The P–H spin correlation in phosphine from energy bounds alone

Phosphine, PH₃, has three equal bonds from P, spaced evenly about the z axis at the polar angle ∠HPz, one of them in the yz plane. It has P–H = 1.43 Å and ∠HPz = 57°. Ĥ is the Coulomb Hamiltonian of 8 electrons (10 more are frozen) in 7 orbitals: 4a₁² 2e⁴ 5a₁² of Hartree–Fock (RHF) in cc-pVDZ, and the 3 virtual combinations closest to the STO-3G space. Its rounded integrals define a finite-basis problem, not the continuum one. Energies are in mEh, with totals counted from E(RHF) = −342.470 Eh. The Fock levels are 4a₁ −853 (63% on P), 2e −515 (59% on H), 5a₁ −387 (86% on P), 3e 392 (59% on P) and 6a₁ 528 (51% on P). Percentages are uncertified weights of orbitals on sets of like atoms and, below, of vectors in excitations i → a of the RHF determinant (only the largest are listed).

ψ is the lowest of 260 ¹A′ states (in Cs), and A is the P–H spin correlation, the scalar product of the valence spins on the two atoms, averaged over the 3 such bonds. Operators are projected on these states. Atomic orbitals are the valence STO-3G functions, projected on the active orbitals and Löwdin-orthogonalized. Enclose ⟨A⟩ in ψ from the concavity of the lowest energy of Ĥ + λA, using a sharp floor under the second level and these trial states, found anew at each λ in fixed orbitals: configuration interaction truncated by excitation rank. Bounds are rounded outwards. Widths are taken from the printed bounds; other table entries, intermediate steps and diagnostics use unrounded values.

As exceptions, the worked example's bounds on ⟨A⟩, its δ, each λ* and ratios quoted in the text come from the printed numbers. The Ritz bound U is rounded up, and Temple's L down.

The RHF value is −0.368. A's spectrum lies between A₋ = −1.25 and A₊ = 0. With ψ as a trial state, the lowest ¹A′ level of Ĥ + λ(A + 0.37) obeys E₀(λ) ≤ E₀(0) + λ(⟨A⟩ + 0.37). So ⟨A⟩ is enclosed by a Ritz bound U ≥ E₀(0) and Temple's L = E − σ²/(β − E) ≤ E₀(±λ), where E and σ are a trial state's mean energy and spread. β is the second level (at λ = 0, 88% 5a₁ → 3e) rounded down, and is proved by an untimed Cholesky factorization after lifting the lowest state. λ is in mEh.

CISDT (134 functions) has U = −46.28. At λ = 200, L = −68.203 − 77.667²/(416 + 68.203) ≈ −80.67, so ⟨A⟩ ≥ −0.37 + (−80.67 + 46.28)/200 ≈ −0.55. At λ = −200, L = −33.995 − 37.629²/(423 + 33.995) ≈ −37.10, so ⟨A⟩ ≤ −0.37 + (−46.28 + 37.10)/200 ≈ −0.41.
λ | E | σ | β | L | ⟨A⟩
−1000 | −58.88 | 41.9 | 336 | −63.32 | ≤ −0.35
−500 | −31.30 | 28.3 | 401 | −33.16 | ≤ −0.39
−200 | −33.99 | 37.6 | 423 | −37.10 | ≤ −0.41
−100 | −39.00 | 43.7 | 426 | −43.10 | ≤ −0.40
−50 | −42.35 | 47.6 | 427 | −47.17 | ≤ −0.35
0 | −46.29 | 52.1 | 426 | −52.04 | –
50 | −50.83 | 57.4 | 425 | −57.75 | ≥ −0.60
100 | −55.99 | 63.4 | 423 | −64.38 | ≥ −0.56
200 | −68.20 | 77.7 | 416 | −80.67 | ≥ −0.55
500 | −120.35 | 139 | 365 | −159.88 | ≥ −0.60
1000 | −256.50 | 286 | 173 | −446.90 | ≥ −0.78

Summed over excited states, the uncertified curvature −E₀″(0) is χ = 2×0.0754²/700 (78% 2e → 3e) + 2×0.246²/924 (36% 2e² → 3e²) + 2×0.161²/1065 (59% 2e 5a₁ → 3e²) + 2×0.112²/1502 (35% 2e² 5a₁ → 3e² 6a₁) + … ≈ 0.000263. If the uncertainty δ = U − L(0) = 5.76 and χ stayed constant, ±λ would give a width of 2δ/λ + χλ, which is least, 0.11, at λ* = √(11.52/0.000263) ≈ 210. Of the actual 0.14, rounding aside, about 50% comes from the errors of L, 42% from curvature and the rest from the error of U. Upper bounds E cannot replace L: doing so at λ = ±20 would claim [−0.4572, −0.4524], and miss the true −0.4589.

For each trial space, trying round λ in a range set by λ*, the excitation gap and A's spread, and with the width in units of 0.0910, the distance from RHF's −0.3679 to the uncertified true −0.4589:
trial | dimension | ms each | δ | λ* | best λ tried | lower | upper | width
RHF | 1 | <0.1 | 150 | 1100 | ±500 | −1.16 | −0.19 | 11
CISD | 51 | 0.3 | 6.3 | 220 | ±200 | −0.55 | −0.41 | 1.5
CISDT | 134 | 0.8 | 5.8 | 210 | ±200 | −0.55 | −0.41 | 1.5
CISDTQ | 222 | 2 | 0.068 | 23 | ±20 | −0.466 | −0.453 | 0.14
CISDTQ5 | 253 | 3 | 0.049 | 19 | ±20 | −0.465 | −0.454 | 0.12

From CISDT to CISDTQ5, δ shrinks 120-fold and the width 13-fold. The RHF value, −0.3679, is first excluded by CISD, and CISDTQ5 proves that correlation in this space lowers ⟨A⟩ by 0.086 to 0.098. ⟨A⟩ is negative, as RHF is the first to prove.

Varying ∠HPz, with new orbitals, CISDTQ5 gives:
∠HPz | RHF value | β − U | δ | λ | lower | upper
57° | −0.368 | 473 | 0.049 | ±20 | −0.465 | −0.454
65° | −0.367 | 468 | 0.045 | ±20 | −0.4604 | −0.4506
75° | −0.364 | 365 | 0.054 | ±20 | −0.455 | −0.443
85° | −0.36 | 277 | 0.063 | ±20 | −0.438 | −0.426